Saturation field of competing exchange on the martini lattice with centred triangles, J = (1, 1, −1)

Spins 1/2 sit on the infinite martini lattice with centred triangles. Its 2D cell has five sites (A1 to A3, B, C), and B(0,−1) is B shifted by (0,−1) cells. Each cell's nine bonds form three symmetry classes:
class 1, J₁ = 1: A1–A2, A1–A3, A2–A3 (making triangles)
class 2, J₂ = 1: A1–B(0,−1), A2–B, A3–B(−1,0) (making three-arm stars)
class 3, J₃ = −1: A1–C, A2–C, A3–C (spokes, making three-arm stars)
H = Σ J Sᵢ·Sⱼ − h Σ Sᶻᵢ counts each bond once, with ħ = 1. Bound h*, the least h at which the fully polarized state is a ground state.

Bounds are rounded outwards (lower ones down, upper ones up). Gaps come from the printed bounds.

Let p₁, p₂, p₃ average the singlet projector Π = 1/4 − S·S by class, and n average ν = 1/2 − Sᶻ. A cell's energy exceeds the polarized state's by −3p₁ − 3p₂ + 3p₃ + 5hn. Since 0 ≤ Πᵢⱼ ≤ νᵢ + νⱼ, and the antiferromagnetic couplings sum to 3 at A1, 3 at B and 0 at C, h* ≤ 3.

Give a magnon, or one flipped spin, the amplitudes u = 3, −2, −2, 4, 0 on A1, A2, A3, B, C, changing sign with each step along the second axis. A bond's Π is then (Δu)²/2, and by class Σ(Δu)² is 2 × 5² = 50, 2 × 6² + 7² = 121 and 2 × 2² + 3² = 17. So h* ≥ (50 + 121 − 17)/(2 × 33) = 7/3 > 2.333.

This optimized state lies below the polarized one for h under its entry, by interval arithmetic.
state | h* ≥
one magnon, with Bloch phases (120°, −120°) per cell | 2.366
A search for compact bound states of two, three or four magnons found none that beats one magnon.

Spread the coefficients of −3p₁ − 3p₂ + 3p₃ + 5hn over a cluster to make an operator W, perhaps with added terms whose weights cancel over equivalent places. If W ≥ 0, then summing its symmetry copies shows that no state lies below the polarized one, so h* ≤ h. Here is one of 9 clusters tried with tuned weights, the best trade-off of bound and simplicity in its size range:
I, C with its three neighbours and three further sites: C, A1, A2, A3, B, B(−1,0), B(0,−1)
The table has the best h at which a search by Newton's method certified each, to 0.001, with the number of free weights in brackets.
cluster | sites | equal weights | tuned weights | added pair terms | added three-site terms | gap relative to 2.366 | seconds
I | 7 | 2.367 | none free | none free | none free | 0.042% | 0.3

At h = 2.37, number the sites of I from 1 to 7 and share out these weights evenly:
Π, class 1, total −3: −3 over 2–3, 2–4, 3–4
Π, class 2, total −3: −3 over 2–7, 3–5, 4–6
Π, class 3, total 3: 3 over 1–2, 1–3, 1–4
ν, A sites, total 7.11: 7.11 over 2, 3, 4
ν, B sites, total 2.37: 2.37 over 5, 6, 7
ν, C sites, total 2.37: 2.37 over 1
With 1 to 6 flipped spins, W's lowest levels are 0.0020, 0.092, 0.25, 2.5, 5.0, 7.9, and no other sector of flipped spins goes below the least of them. Interval Cholesky factorization proves W ≥ 0.0019 outside the polarized state, where it vanishes, so h* ≤ 2.37. The table's 2.367 comes from a separate certificate at that h, with equal weights.

The best upper bound is the table's entry for I with equal weights, whose certificate isn't printed. So 2.366 ≤ h* ≤ 2.367. The two sides are only 0.001 apart.